Conditions for an energy difference from 2-RDM bounds: the valence electrons of BeC⁺ at 3.25 Å

BeC⁺, with its nuclei 3.25 Å apart along z. We keep 5 electrons in 8 localized ROHF/cc-pVDZ orbitals of the quartet, and freeze the other 4. Filled in the mean field: 1 = s(C). Half filled: 2 = s(Be), 3 = px(C), 4 = py(C). Empty: 5 = px(Be), 6 = py(Be), 7 = pz(Be), 8 = pz(C).

H = Σ h_pq E_pq + ½ Σ (pq|rs)(E_pq E_rs − δ_qr E_ps), where E_pq = a_p†a_q + b_p†b_q, and a and b annihilate up and down electrons. Our bounds are for this finite model, defined by these rounded integrals, with h_pq = h_qp, (pq|rs) = (qp|rs) = (rs|pq) and all others zero. Repulsion integrals under 4 were replaced by their mean field. All energies are in millihartree.
h11 = −2599, h22 = −1328, h33 = −2238, h44 = −2238, h55 = −1138, h66 = −1138, h77 = −1196, h88 = −2287, h12 = 65, h17 = 69, h18 = 33, h27 = −145, h28 = 74, h35 = 57, h46 = 57, h78 = 15
(11|11) = 569, (11|22) = 169, (11|33) = 553, (11|44) = 553, (11|55) = 159, (11|66) = 159, (11|77) = 177, (11|88) = 570, (22|22) = 389, (22|33) = 164, (22|44) = 164, (22|55) = 362, (22|66) = 362, (22|77) = 365, (22|88) = 170, (33|33) = 579, (33|44) = 520, (33|55) = 156, (33|66) = 154, (33|77) = 170, (33|88) = 537, (44|44) = 579, (44|55) = 154, (44|66) = 156, (44|77) = 170, (44|88) = 537, (55|55) = 365, (55|66) = 326, (55|77) = 329, (55|88) = 159, (66|66) = 365, (66|77) = 329, (66|88) = 159, (77|77) = 371, (77|88) = 178, (88|88) = 618
(13|13) = 114, (14|14) = 114, (17|17) = 4, (18|18) = 117, (25|25) = 76, (26|26) = 76, (27|27) = 78, (34|34) = 29, (38|38) = 30, (48|48) = 30, (56|56) = 19, (57|57) = 19, (67|67) = 19
(11|12) = −26, (11|17) = −29, (11|18) = −12, (11|27) = 38, (11|28) = −21, (11|35) = −24, (11|46) = −24, (11|78) = 8, (22|12) = 14, (22|17) = 10, (22|18) = −22, (22|28) = 17, (22|35) = 9, (22|46) = 9, (22|78) = 4, (33|12) = −26, (33|17) = −29, (33|27) = 35, (33|28) = −20, (33|35) = −26, (33|46) = −23, (33|78) = 7, (44|12) = −26, (44|17) = −29, (44|27) = 35, (44|28) = −20, (44|35) = −23, (44|46) = −26, (44|78) = 7, (55|12) = 12, (55|17) = 8, (55|18) = −19, (55|28) = 16, (55|35) = 9, (55|46) = 7, (66|12) = 12, (66|17) = 8, (66|18) = −19, (66|28) = 16, (66|35) = 7, (66|46) = 9, (77|12) = 13, (77|17) = 10, (77|18) = −26, (77|28) = 13, (77|35) = 7, (77|46) = 7, (88|12) = −26, (88|17) = −29, (88|18) = 5, (88|27) = 38, (88|28) = −25, (88|35) = −24, (88|46) = −24, (88|78) = 8
(12|18) = −8, (13|15) = −7, (13|23) = −8, (13|25) = 6, (13|37) = −9, (13|57) = 4, (14|16) = −7, (14|24) = −8, (14|26) = 6, (14|47) = −9, (14|67) = 4, (17|27) = 5, (18|27) = −9, (18|28) = −8, (18|78) = −6, (25|58) = 6, (26|68) = 6

Let Δ be the energy of the lowest quintet with 6 electrons less that of the lowest quartet with 5, which is the energy of attaching an electron within these orbitals. The difference of two lower bounds only estimates Δ. A rigorous window takes each lower bound against the other state's upper bound, so its width is the sum of the two gaps. Which conditions narrow it? The variational 2-RDM (two-electron reduced density matrix) lower bound, or bootstrap, is a semidefinite program. Its unknowns are the one- and two-body moments (expectation values), and it minimizes ⟨H⟩ under conditions that the true state meets. The moments that it finds, the minimizer, need not be those of any state. They can be taken real, and averaged over spin rotations and the changes of orbitals' signs that leave H unchanged. For an open shell, averaging over rotations makes the program smaller but the bound weaker. We start with the sum rules ⟨N⟩ = 5, ⟨E_pq N⟩ = 5⟨E_pq⟩ and ⟨S²⟩ = 15/4 for the quartet, or ⟨N⟩ = 6, ⟨E_pq N⟩ = 6⟨E_pq⟩ and ⟨S²⟩ = 6 for the quintet, and with ⟨O†O⟩ ≥ 0 for every O that removes two electrons (the P condition), adds two (Q) or moves one (G). At each step we try further conditions, going on to larger ones, up to a limit, if none gains much. We shortlist them by their results, and from that list keep for both states the cheapest that narrows the window at least nine tenths as much as the best. Where a cost differs between the states we give the larger.

For orbital 1, say, α1 = a1†a1, β1 = b1†b1, α1′ = 1 − α1, n1 = E11, m1 = 2 − n1, q1 = n1 − 1, S1 is its spin, and z1, s1 and d1 project on zero, single and double occupation. Numbers are computed in floating point unless they are called proved. Proved bounds are rounded outwards. Unproved energies and gains can be off by 1 in their last digit, as we round them so that they add up. Working uses the printed numbers, an expectation value given without working uses the unrounded moments, and a 0 may be a small number rounded.

The upper bounds come from trial states. Their main configurations are given as the number of electrons in each orbital, with their weights rounded down.
With 5 electrons, an equal mixture of the two degenerate lowest quartet eigenvectors is at −7315.697, with 21100001 46.1%, 21010001 46.1%, 21100010 2.4%, 21010010 2.4%, 01210001 0.98%, 01120001 0.98%.
With 6 electrons, the lowest quintet eigenvector is at −7555.153, with 21110010 55.5%, 21110001 12.5%, 21011001 11.8%, 21100101 11.8%, 12110001 3.7%, 11110011 1.2%.
They put Δ at −239.456.

Step 1. P, Q and G leave gaps of 35.132 and 38.788. So the difference of the two lower bounds has an error of −3.656, and the window on Δ has width 73.920.

We look at the quartet. We show a few of the moments, rounded, in units of 10⁻³. We mostly pick ones that differ a lot from the trial state's, or that a test below depends on.
moment | meaning | trial state | minimizer
m1 | holes in s(C) | 45 | 213
q8 | excess electrons in pz(C) | −50 | −323
s2 | s(Be) singly occupied | 995 | 850
s8 | pz(C) singly occupied | 948 | 649
S2·S8 | spin correlation of s(Be) and pz(C) | 236 | 107
E31² | a pair from s(C) to px(C) | −142 | −237
E81² | a pair from s(C) to pz(C) | −11 | −216
Against the trial state, the minimizer changes the terms of H that move no electrons by +27.89. Among the others, it saves most on moving a pair from s(C) to pz(C) (−23.90), then a pair from s(C) to px(C) (−10.75), then a pair from s(C) to py(C) (−10.75).

To find the numbered tests, we scan thousands of simple inequalities at the minimizer, and pick a few that it breaks, favouring short ones with a large estimated gain. For contrast, we sometimes add one that it meets.

(1) X = m1 − q3 − q4 − q8 − 1, or 4 less the electrons in s(C), px(C), py(C) and pz(C), takes integer values, so X² ≥ X.
⟨X⟩ = ⟨m1 − q3 − q4 − q8 − 1⟩ = 213 − (−369) − (−369) − (−323) − 1000 = 274
⟨X²⟩ = ⟨4 − m1 + 2 q3 + 2 q4 + 2 q8 + 2 z1 − s3 − s4 − s8 − 2 m1q3 − 2 m1q4 − 2 m1q8 + 2 q3q4 + 2 q3q8 + 2 q4q8⟩ = 4000 − 213 + 2(−369) + 2(−369) + 2(−323) + 2(100) − 599 − 599 − 649 − 2(52) − 2(52) − 2(45) + 2(52) + 2(73) + 2(73) = 116
⟨½X(X − 1)⟩ = ½(116) − ½(274) = −79, which is impossible. The trial state gives 0.3.

We look at the quintet.
moment | meaning | trial state | minimizer
s2 | s(Be) singly occupied | 949 | 595
s7 | pz(Be) singly occupied | 588 | 78
z1 | s(C) empty | 17 | 121
S1·S3 | spin correlation of s(C) and px(C) | 14 | 64
E72² | a pair from s(Be) to pz(Be) | −19 | −254
Against the trial state, the minimizer changes the terms of H that move no electrons by +27.15. Among the others, it saves most on moving a pair from s(Be) to pz(Be) (−18.29), then a pair from s(C) to px(C) (−16.21), then a pair from s(C) to py(C) (−16.21).

(2) The spin of px(C) can couple to s(C) only while that holds one electron, and S1·S3 is −¾ in a singlet and ¼ in a triplet. So S1·S3 ≤ ¼ s1.
⟨¼ s1 − S1·S3⟩ = ¼(65) − 64 ≈ −48, which is impossible. The trial state gives 0.7.

(3) An odd number of electrons in px(Be) and py(Be) leaves a net spin. With Y = n5 + n6 − 1 and T = 2 S1 − S5 − S6, Y + 2Tz is odd, so its square is at least 1, and averaging over rotations gives 3Y² + 4T² ≥ 3.
⟨Y²⟩ = ⟨1 − n5 − n6 + 2 d5 + 2 d6 + 2 n5n6⟩ = 1000 − 250 − 250 + 2(35) + 2(35) + 2(0) = 640
⟨T²⟩ = ⟨3 s1 + ¾ s5 + ¾ s6 − 4 S1·S5 − 4 S1·S6 + 2 S5·S6⟩ = 3(65) + ¾(180) + ¾(180) − 4(52) − 4(52) + 2(0) = 49
⟨3Y² + 4T² − 3⟩ = 3(640) + 4(49) − 3000 = −884, which is impossible. The trial state gives 691. Mixing in 884/1575 ≈ 56% of the trial state would repair it, so alone it can close at most that much of the gap.

Erdahl's T1 condition is ⟨O†O + OO†⟩ ≥ 0 for any sum O of products of three annihilators. The three-body terms cancel. T2 is like T1, but for products of a creator followed by two annihilators. Braces limit O to some orbitals. Three sets in braces give the orbitals for each of O's three factors. Doublet or quartet limits O to that spin. We can ask that a few orbitals have a positive reduced density matrix, with only the electron numbers and spins that the other orbitals can complete. Its higher moments are new unknowns, shared with any other condition on those orbitals.
A condition's cost is its number of Lagrange multipliers: one for an equation or inequality, and r(r + 1)/2 for each spin block with r rows, which makes 6304 for P, Q and G. Its gain is the rise in the bound when we add it and solve again.
To search for good orbitals for a type of condition, we estimate the gains of many choices for one state, solve with up to three of the most promising, and list the best for that state. Other candidates may just take the orbitals of a numbered test. In all we solve with 11 conditions, and list 8.
condition | cost | quartet's gain | quintet's gain | error | width
(1) alone | 1 | 12.378 | 0.000 | −16.034 | 61.542
(3) alone | 1 | 0.000 | 1.631 | −2.025 | 72.289
(2) alone | 1 | 5.552 | 7.745 | −1.463 | 60.623
density matrix of {1,3} | 14 | 6.757 | 10.606 | +0.193 | 56.557
T2 on {1,3} | 39 | 5.254 | 5.288 | −3.622 | 63.378
density matrices of {1,2,3}, {1,2,4} and {1,4,5} | 231 | 21.757 | 22.819 | −2.594 | 29.344
doublet T1 on {1}{3,4,6,8}{4,5,7,8} | 406 | 7.405 | 11.192 | +0.131 | 55.323
density matrix of {1,2,3,4} | 438 | 23.784 | 23.661 | −3.779 | 26.475
We keep the density matrices of {1,2,3}, {1,2,4} and {1,4,5}, and the gaps become 13.375 and 15.969.

Step 2. The quintet has the larger gap.
moment | meaning | trial state | minimizer
q7 | excess electrons in pz(Be) | −407 | −592
s7 | pz(Be) singly occupied | 588 | 376
S1·S8 | spin correlation of s(C) and pz(C) | 11 | 31
S3·S8 | spin correlation of px(C) and pz(C) | 76 | 119
E41² | a pair from s(C) to py(C) | −37 | −84

The negative eigenvalues of the whole T1 matrix, over spin orbitals, add up to −343 in those units, with most weight on products of the orbitals 138 (9%), 148 (9%), 178 (8%) and 134 (7%). Those of T2 add up to −1390, led by 1†13 (3%), 1†14 (3%), 1†12 (3%) and 1†18 (2%).

(4) The spin of pz(C) can couple to s(C) only while that holds one electron. So S1·S8 ≤ ¼ s1.
⟨¼ s1 − S1·S8⟩ = ¼(93) − 31 = −7.75, which is impossible. The trial state gives 3.7. So alone it can close at most 7.75/11.45 ≈ 68% of the gap.

(5) This tests the spins and occupations of s(C), px(C) and pz(C) with the T1 operators u = a1a3b8 and v = a1b3a8, writing (u,v) for ⟨u†v + vu†⟩.
(u,u) = ⟨α1α3β8 + α1′α3′β8′⟩ = ⟨¼ + ¼ q3 + ¼ q8 − ¼ m1q3 − ¼ m1q8 + ¼ q3q8 + ⅓ S1·S3 − ⅓ S1·S8 − ⅓ S3·S8⟩ = 250 + ¼(−158) + ¼(−367) − ¼(20) − ¼(29) + ¼(2) + ⅓(23) − ⅓(31) − ⅓(119) ≈ 65
(v,v) = ⟨α1β3α8 + α1′β3′α8′⟩ = ⟨¼ + ¼ q3 + ¼ q8 − ¼ m1q3 − ¼ m1q8 + ¼ q3q8 − ⅓ S1·S3 + ⅓ S1·S8 − ⅓ S3·S8⟩ = 250 + ¼(−158) + ¼(−367) − ¼(20) − ¼(29) + ¼(2) − ⅓(23) + ⅓(31) − ⅓(119) = 70
(u,v) = ⟨−a3†b8†b3a8⟩ = ⟨⅔ S3·S8⟩ = ⅔(119) ≈ 79
For O = u − v, (O,O) = 65 + 70 − 2(79) = −23, which is impossible. The trial state gives 3.3.

(6) W = S1·S7 − 3 S1·S8 vanishes unless s(C) has an unpaired electron. If only orbital 7 has one too, W ≥ −¾, and if only 8 has, W ≥ −¾. If both have, W is −½ in the quartet and ½ ± ½√13 in the doublets. So, rounding down, W ≥ −(11/8) s1.
⟨(11/8) s1 + S1·S7 − 3 S1·S8⟩ = (11/8)(93) + (−11) − 3(31) ≈ 23.9, so it holds. The trial state gives 41.

T2′ extends T2 by letting each of its two squares add its own single annihilators, on any of the same orbitals, to O.
We solve with 14 conditions, and list 9.
condition | cost | quartet's gain | quintet's gain | error | width
(4) alone | 1 | 2.793 | 0.415 | −4.972 | 26.136
density matrix of {1,8} | 14 | 3.781 | 1.937 | −4.438 | 23.626
T1 on {1,3,8} | 37 | 0.221 | 1.152 | −1.663 | 27.971
T2 on {1,8} | 39 | 2.298 | 0.046 | −4.846 | 27.000
T2′ on {1,8} | 81 | 2.344 | 0.098 | −4.840 | 26.902
doublet T1 on {1}{3,4}{4,5,6,8} | 120 | 1.896 | 2.695 | −1.795 | 24.753
(5) for every choice of orbitals | 168 | 1.669 | 2.434 | −1.829 | 25.241
(6) for every choice of orbitals | 336 | 1.058 | 0.000 | −3.652 | 28.286
density matrix of {1,2,7,8} | 438 | 7.530 | 7.474 | −2.650 | 14.340
We keep the density matrix of {1,2,7,8}, and the gaps become 5.845 and 8.495.

Step 3. The quintet has the larger gap. The unit is now 10⁻⁴.
moment | meaning | trial state | minimizer
q7 | excess electrons in pz(Be) | −4069 | −5027
s2 | s(Be) singly occupied | 9489 | 8893
s7 | pz(Be) singly occupied | 5882 | 4867
S4·S8 | spin correlation of py(C) and pz(C) | 761 | 1047
E62² | a pair from s(Be) to py(Be) | −142 | −516

(7) This tests the spins and occupations of s(C), py(C) and pz(C) with the T1 operators u = a1a4b8 and v = a1b4a8.
(u,u) = ⟨α1α4β8 + α1′α4′β8′⟩ = ⟨¼ + ¼ q4 + ¼ q8 − ¼ m1q4 − ¼ m1q8 + ¼ q4q8 + ⅓ S1·S4 − ⅓ S1·S8 − ⅓ S4·S8⟩ = 608
(v,v) = ⟨α1β4α8 + α1′β4′α8′⟩ = ⟨¼ + ¼ q4 + ¼ q8 − ¼ m1q4 − ¼ m1q8 + ¼ q4q8 − ⅓ S1·S4 + ⅓ S1·S8 − ⅓ S4·S8⟩ = 584
(u,v) = ⟨−a4†b8†b4a8⟩ = ⟨⅔ S4·S8⟩ = 698
For O = u − v, (O,O) = 608 + 584 − 2(698) = −204, which is impossible. The trial state gives 33.

(8) X = −q2 − n5 − n6 − q7, or 2 less the electrons in s(Be), px(Be), py(Be) and pz(Be), takes integer values, so X² ≥ X.
⟨X⟩ = ⟨−q2 − n5 − n6 − q7⟩ = −591 − 1471 − 1460 − (−5027) = 1505
⟨X²⟩ = ⟨2 + n5 + n6 − s2 + 2 d5 + 2 d6 − s7 + 2 q2n5 + 2 q2n6 + 2 q2q7 + 2 n5n6 + 2 n5q7 + 2 n6q7⟩ = 20000 + 1471 + 1460 − 8893 + 2(66) + 2(79) − 4867 + 2(−161) + 2(−181) + 2(−834) + 2(4) + 2(−1451) + 2(−1440) = 1335
⟨½X(X − 1)⟩ = ½(1335) − ½(1505) = −85, which is impossible. The trial state gives 22.7. So alone it can close at most 85/107.7 ≈ 79% of the gap.

We solve with 19 conditions, and list 11. From a long list like this one we also drop some at random, but never the best of all for that state.
condition | cost | quartet's gain | quintet's gain | error | width
(8) alone | 1 | 1.424 | 0.171 | −3.903 | 12.745
T1 on {1}{8}{3,4} | 13 | 0.026 | 1.625 | −1.051 | 12.689
T1 on {1,4,8} | 37 | 0.004 | 0.906 | −1.748 | 13.430
density matrix of {1,4,8} | 77 | 0.490 | 1.041 | −2.099 | 12.809
T2′ on {1,2} | 81 | 0.000 | 0.000 | −2.650 | 14.340
density matrices of {1,2,5}, {1,2,6}, {1,3,7} and {1,4,7} | 308 | 0.954 | 1.294 | −2.310 | 12.092
density matrix of {1,3,4,7} | 438 | 2.132 | 1.662 | −3.120 | 10.546
T2′ on {1,3,7} | 606 | 0.006 | 0.037 | −2.619 | 14.297
T1 on {1,3,4,5,8} | 875 | 1.140 | 2.239 | −1.551 | 10.961
density matrices of {1,3,5,7} and {1,3,7,8} | 876 | 1.182 | 2.164 | −1.668 | 10.994
T1 on {1,3,4,5,6,8} | 2695 | 1.190 | 2.435 | −1.405 | 10.715
We keep the density matrix of {1,3,4,7}, and the gaps become 3.713 and 6.833. The window is narrower, but the two errors cancel less well than before.

Step 4. The quintet has the larger gap.
moment | meaning | trial state | minimizer
d6 | py(Be) doubly occupied | 14 | 77
m1 | holes in s(C) | 909 | 1452
s2 | s(Be) singly occupied | 9489 | 8970
q2q7 | excess electrons in s(Be) times excess electrons in pz(Be) | −375 | −756
E62² | a pair from s(Be) to py(Be) | −142 | −491

(9) An odd number of electrons in px(Be), py(Be) and pz(Be) leaves a net spin. With Y = 2 q2 + n5 + n6 + q7 and T = S5 + S6 − S7, Y + 2Tz is odd, so 3Y² + 4T² ≥ 3.
⟨Y²⟩ = ⟨5 + n5 + n6 − 4 s2 + 2 d5 + 2 d6 − s7 + 4 q2n5 + 4 q2n6 + 4 q2q7 + 2 n5n6 + 2 n5q7 + 2 n6q7⟩ = 2230
⟨T²⟩ = ⟨¾ s5 + ¾ s6 + ¾ s7 + 2 S5·S6 − 2 S5·S7 − 2 S6·S7⟩ = 5665
⟨3Y² + 4T² − 3⟩ = 3(2230) + 4(5665) − 30000 = −650, which is impossible. The trial state gives 1009. So alone it can close at most 650/1659 ≈ 39% of the gap.

(10) The spin of px(C) can couple to py(Be) only while that holds one electron. So S3·S6 ≤ ¼ s6.
⟨¼ s6 − S3·S6⟩ = ¼(1226) − 328 = −21.5, which is impossible. The trial state gives 0.7.

We solve with 14 conditions, and list 10.
condition | cost | quartet's gain | quintet's gain | error | width
(9) alone | 1 | 0.066 | 0.072 | −3.114 | 10.408
doublet T1 on {1}{8}{3,4} | 10 | 0.084 | 1.549 | −1.655 | 8.913
density matrix of {3,6} | 14 | 0.014 | 0.031 | −3.103 | 10.501
(10) for every choice of orbitals | 56 | 0.025 | 0.064 | −3.081 | 10.457
density matrix of {1,2,4,6} | 438 | 0.464 | 0.834 | −2.750 | 9.248
density matrix of {2,5,6,7} | 438 | 1.149 | 0.795 | −3.474 | 8.602
T2′ on {3,4,5,6}†{3,4}{3,4,5,6} | 1806 | 0.048 | 0.151 | −3.017 | 10.347
T2 on {3,4,5,6} | 2380 | 0.049 | 0.152 | −3.017 | 10.345
T2′ on {3,4,5,6} | 2928 | 0.049 | 0.156 | −3.013 | 10.341
T1 on {1,2,3,4,6,7,8} | 6958 | 0.237 | 1.809 | −1.548 | 8.500
We keep the density matrix of {2,5,6,7}, and the gaps become 2.564 and 6.038. The window is narrower, but the two errors cancel less well than before.

For comparison, P, Q and G would leave 23.184 and 22.877 with all of T1 at a cost of 15792, or 12.993 and 16.561 with all of T2′ at a cost of 164856.

For the member of the multiplet with Sz = S, which S₊ annihilates, instead of the average over rotations, P, Q and G alone would cost 18200 and leave an energy gap of 0.922 for the quartet and 0.147 for the quintet.

For the conditions that we kept, the Lagrange multipliers write H as a constant plus terms with nonnegative expectation values (a sum-of-squares certificate, too long to print). Rounding them and the trial states, checking in exact arithmetic and rounding the result outwards proves −7318.262 ≤ E(quartet) ≤ −7315.697 and −7561.192 ≤ E(quintet) ≤ −7555.153.
So −245.495 ≤ Δ ≤ −236.891.